An electron around a charged core in a ring with a magnetic field and Robin walls: local-energy bounds

In effective atomic units, H = ½(−i∇ + A)² − 1/r acts in the 2D continuum region 3 < r < 6, with ∂ψ/∂r = ψ at r = 3 and ∂ψ/∂r = −½ψ at r = 6. The vector potential A_φ = 0.125r describes a uniform field B = 0.25. States go as e^(imφ). Bound E, the lowest level with m = −1, from both sides. Levels are counted within that sector.

Bounds, including intermediate ones, are rounded outwards (lower ones down, upper ones up). Gaps and shortfalls come from the printed numbers.

Here ½(m/r + A_φ)² = 0.5/r² − 0.125 + 0.0078125r². Since −1/r − 0.125 + 0.0078125r² ≥ −0.389, and the lowest level without it is at least 0.1856, E ≥ −0.2034.

Put r = 3 + 3x and write the radial function as f(x). On 0 < x < 1,
  Hf = [−(64 + 128x + 64x²)f″ − (64 + 64x)f′ − (383 + 348x − 342x² − 324x³ − 81x⁴)f]/(1152 + 2304x + 1152x²).
The boundary conditions are f′(0) = 3f(0) and f′(1) = −(3/2)f(1). If f > 0 inside, E lies between the extremes of the local energy e = Hf/f (Barta).

For f = a₀ + a₁x + a₂x² that means 3a₀ − a₁ = 0 and 3a₀ + 5a₁ + 7a₂ = 0, so f = 7 + 21x − 18x². Then e = (−1721 − 4911x + 6588x² + 15714x³ + 1215x⁴ − 4131x⁵ − 1458x⁶)/(8064 + 40320x + 35712x² − 17280x³ − 20736x⁴), which is least at x = 0 and greatest at x = 1, so −0.214 ≤ E ≤ 353/1440.

Degree 3 allows:
  f = 2 + 6x − 9x² + 3x³,
  f′ = 6 − 18x + 9x²,
  f″ = −18 + 18x,
  e = (2 − 1074x + 1467x² + 2955x³ − 2016x⁴ − 1404x⁵ + 243x⁶ + 243x⁷)/(2304 + 11520x + 5760x² − 10368x³ − 3456x⁴ + 3456x⁵).
Expand both polynomials in x^j(1 − x)^(7 − j):
j | numerator | denominator | ratio
0 | 2 | 2304 | 0.0009
1 | −1060 | 27648 | −0.0383
2 | −4935 | 123264 | −0.0400
3 | −5750 | 271872 | −0.0211
4 | 3064 | 323712 | 0.0095
5 | 8880 | 209664 | 0.0424
6 | 4112 | 69120 | 0.0595
7 | 416 | 9216 | 0.0451
The denominators are positive, so f has no other zero and e is a weighted mean of the ratios. Rows 2 and 6, rounded outwards, prove −0.0401 ≤ E ≤ 0.0595. Subdivision sharpens that to −0.0287 ≤ E ≤ 0.0495, with e least near x = 0.17.

Degree 8 does better:
  f = 385 + 1155x − 1761x² + 13x³ + 1091x⁴ − 644x⁵ + 69x⁶ + 53x⁷ − 15x⁸,
  f′ = 1155 − 3522x + 39x² + 4364x³ − 3220x⁴ + 414x⁵ + 371x⁶ − 120x⁷,
  f″ = −3522 + 78x + 13092x² − 12880x³ + 2070x⁴ + 2226x⁵ − 840x⁶,
  e = (4033 + 20967x + 4641x² − 10641x³ − 14178x⁴ − 9099x⁵ + 18490x⁶ + 38970x⁷ − 47946x⁸ − 6462x⁹ + 17631x¹⁰ − 567x¹¹ − 1215x¹²)/(443520 + 2217600x + 1075968x² − 2711808x³ − 741888x⁴ + 1786752x⁵ − 147456x⁶ − 521856x⁷ + 184320x⁸ + 26496x⁹ − 17280x¹⁰).
Expand both polynomials in x^j(1 − x)^(12 − j):
j | numerator | denominator | ratio
0 | 4033 | 443520 | 0.009093
1 | 69363 | 7539840 | 0.009200
2 | 501456 | 54741888 | 0.009160
3 | 2076214 | 227590272 | 0.009123
4 | 5554788 | 608716800 | 0.009125
5 | 10164567 | 1110418560 | 0.009154
6 | 13051825 | 1424092032 | 0.009165
7 | 11874519 | 1299824640 | 0.009135
8 | 7662618 | 841583232 | 0.009105
9 | 3458712 | 378389376 | 0.009141
10 | 1034688 | 112520448 | 0.009196
11 | 181872 | 19929600 | 0.009126
12 | 14624 | 1594368 | 0.009172
Rows 0 and 1 prove 0.009093 ≤ E ≤ 0.009200. Subdivision sharpens that to 0.009093 ≤ E ≤ 0.009173, with e least at x = 0.

The next level in the sector is Δ ≈ 0.772 higher. Polynomials fitted to flatten e about a numerical solution's energy, checked exactly, give:
degree | lower | upper | gap/Δ | seconds
4 | −0.012 | 0.033 | 0.058 | 0.007
6 | 0.00903 | 0.00926 | 3.0e-4 | 0.01
8 | 0.0091408 | 0.0091498 | 1.2e-5 | 0.02
10 | 0.00914522 | 0.00914533 | 1.4e-7 | 0.02

At E ≈ 0.009145 the eigenfunction's series begins 1 + 3x − 4.57x² + 0.0389x³ + 2.81x⁴ − 1.61x⁵, and f/385 begins 1 + 3x − 4.57x² + 0.0338x³ + 2.83x⁴ − 1.67x⁵. The printed f of degree 8 has ⟨r⟩ ≈ 4.529, against 4.529 for the eigenfunction (both uncertified). Its bounds are 1.0e-4 Δ apart, while its mean energy agrees with E to 1e-8 Δ. The comparison bound falls short of the best upper bound by 0.28 Δ (potential's minimum).

The sector's lowest level of H + g/r is concave in g, with slope ⟨1/r⟩. Local-energy bounds put it above 0.031873 at g = 0.1, above −0.013624 at g = −0.1 and below 0.009146 at g = 0. The two chords give 0.22727 ≤ ⟨1/r⟩ ≤ 0.22770.